Bottom of the lowest band, from local energies, in a simple cubic lattice with space group Pn3̄m

A particle in the infinite continuum has H = −∇² + V, where

V = −0.4 C₁ − 3 C₂ − 0.8 C₃
C₁ = cos(x + y) − cos(x − y) + cyclic
C₂ = cos x cos y cos z
C₃ = cos 2x + cos 2y + cos 2z

Lengths are in units of a/2π and energies of (2πħ/a)²/2m, for a cube of side a. Reciprocal vectors G = (h, j, l) have integer entries, and |G|² = h² + j² + l². Bound the least energy E₀, which is measured from V's mean. “+ cyclic” adds the two images, under x → y → z → x, of all the terms before it in its sum.

Bounds are rounded outwards (lower ones down, upper ones up). Percentages come from the printed numbers.

Term by term V ≥ −(0.4×6 + 3×1 + 0.8×3) = −7.8, and subdividing the cell proves V ≥ v = −5.41. To improve on E₀ ≥ −5.41, write H = (∇ + ∇S)†·(∇ + ∇S) + ε, with S real and periodic. Here ε = V + ∇²S − |∇S|² is the local energy of exp(−S). The first term is nonnegative and annihilates exp(−S), so min ε ≤ E₀ ≤ max ε (Barta).

Build S from C₁, C₂ and C₃. Each symmetrized wave C below has −∇²C = tC, so its coefficient in ∇Cᵢ·∇Cⱼ is that in CᵢCⱼ times (tᵢ + tⱼ − t)/2.

wave | t | size at most
C₁ | 2 | 6
C₂ | 3 | 1
C₃ | 4 | 3
C₄ = cos 2x sin y sin z + cyclic | 6 | 3
C₅ = cos(2x + 2y) + cos(2x − 2y) + cyclic | 8 | 6
C₆ = sin 2x sin 2y cos z + cyclic | 9 | 3
C₇ = sin 3x sin y + sin 3x sin z + cyclic | 10 | 6
C₈ = cos 3x cos y cos z + cyclic | 11 | 3
C₉ = cos 2x cos 2y cos 2z | 12 | 1
C₁₀ = cos 4x + cos 4y + cos 4z | 16 | 3

C₁² = 3 − 2 C₁ − 2 C₃ − 4 C₄ + (1/2) C₅, so |∇C₁|² = 6 − 2 C₁ + 4 C₄ − C₅
C₁C₂ = −(1/2) C₆, so ∇C₁·∇C₂ = C₆
C₁C₃ = −C₁ − 2 C₄ − C₇, so ∇C₁·∇C₃ = −2 C₁ + 2 C₇
C₂² = 1/8 + (1/8) C₃ + (1/16) C₅ + (1/8) C₉, so |∇C₂|² = 3/8 + (1/8) C₃ − (1/16) C₅ − (3/8) C₉
C₂C₃ = (3/2) C₂ + (1/2) C₈, so ∇C₂·∇C₃ = 3 C₂ − C₈
C₃² = 3/2 + C₅ + (1/2) C₁₀, so |∇C₃|² = 6 − 2 C₁₀

For S = s₁C₁ + s₂C₂ + s₃C₃, ε has mean −6 s₁² − 0.375 s₂² − 6 s₃², and its terms include C₁ times −0.4 − 2 s₁ + 2 s₁² + 4 s₁s₃, C₂ times −3 − 3 s₂ − 6 s₂s₃ and C₃ times −0.8 − 4 s₃ − 0.125 s₂².

The coefficients −0.2, −1 and −0.2 would make ∇²S cancel V. Tuned for a term-by-term estimate, S = −0.13 C₁ − 0.2 C₃ gives
ε = −0.3414 − 0.0022 C₁ − 3 C₂ − 0.0676 C₄ + 0.0169 C₅ − 0.104 C₇ + 0.08 C₁₀.
The waves add up to at most 4.182 in size, so E₀ ≥ −4.53.

Tuned for the true minimum, S = −0.065 C₁ − 0.96 C₂ − 0.15 C₃ gives
ε = −0.50595 − 0.22255 C₁ − 0.984 C₂ − 0.3152 C₃ − 0.0169 C₄ + 0.061825 C₅ − 0.1248 C₆ − 0.039 C₇ + 0.288 C₈ + 0.3456 C₉ + 0.045 C₁₀.
Subdivision proves −1.59 ≤ ε ≤ 2.3 everywhere.

Since min ε is concave in S, it can be maximized numerically, and then proved by subdivision. The listed waves join S in order of their terms' sizes in the last ε above. The shortfall is measured from the upper end of −1.0873 ≤ E₀ ≤ −1.0872, which Ritz's method and a Schur complement give in 793 fully symmetric functions (the ground state is positive, so it has that symmetry).

waves in S | rounded coefficients of C₁, C₂, C₃ | E₀ ≥ | relative shortfall | time
C₁, C₂ and C₃ | −0.065, −0.95, −0.15 | −1.59 | 46% | 1.1 s
+ C₆, C₈ | −0.084, −0.97, −0.21 | −1.33 | 22% | 0.5 s
+ C₅, C₇, C₉ | −0.09, −1.2, −0.16 | −1.28 | 18% | 0.5 s
+ C₄, C₁₀ | −0.08, −1.2, −0.16 | −1.28 | 18% (no gain) | 0.7 s
+ 10 more from the previous row's ε | −0.10, −1.3, −0.20 | −1.146 | 5.4% | 0.96 s

Second-order perturbation theory gives −0.4²×3/2 − 3²×(1/8)/3 − 0.8²×(3/2)/4 ≈ −0.8550, which is provably too high, by about 21% of |E₀|.

Scale V by λ, and compare the first row's bound and relative shortfall with those of the Schur complement on the 4 functions of least t, which lowers λV among the rest to a floor proved afresh for each λ. Barta's bounds use the unrounded coefficients.

λ | E₀ at most | floor of λV | rounded coefficients in S | Barta | Schur
0.25 | −0.05593 | −1.36 | −0.034, −0.28, −0.049 | −0.1006 (80%) | −0.05605 (0.21%)
1 | −1.0872 | −5.41 | −0.065, −0.95, −0.15 | −1.59 (46%) | −1.24 (14%)
4 | −11.78 | −21.7 | −0.12, −2.1, −0.32 | −12.53 (6.4%) | −18.1 (54%)
16 | −66.03 | −86.5 | −0.23, −4.3, −0.65 | −66.82 (1.2%) | −93.0 (41%)

Barta's bound is the higher only at λ = 4 and 16.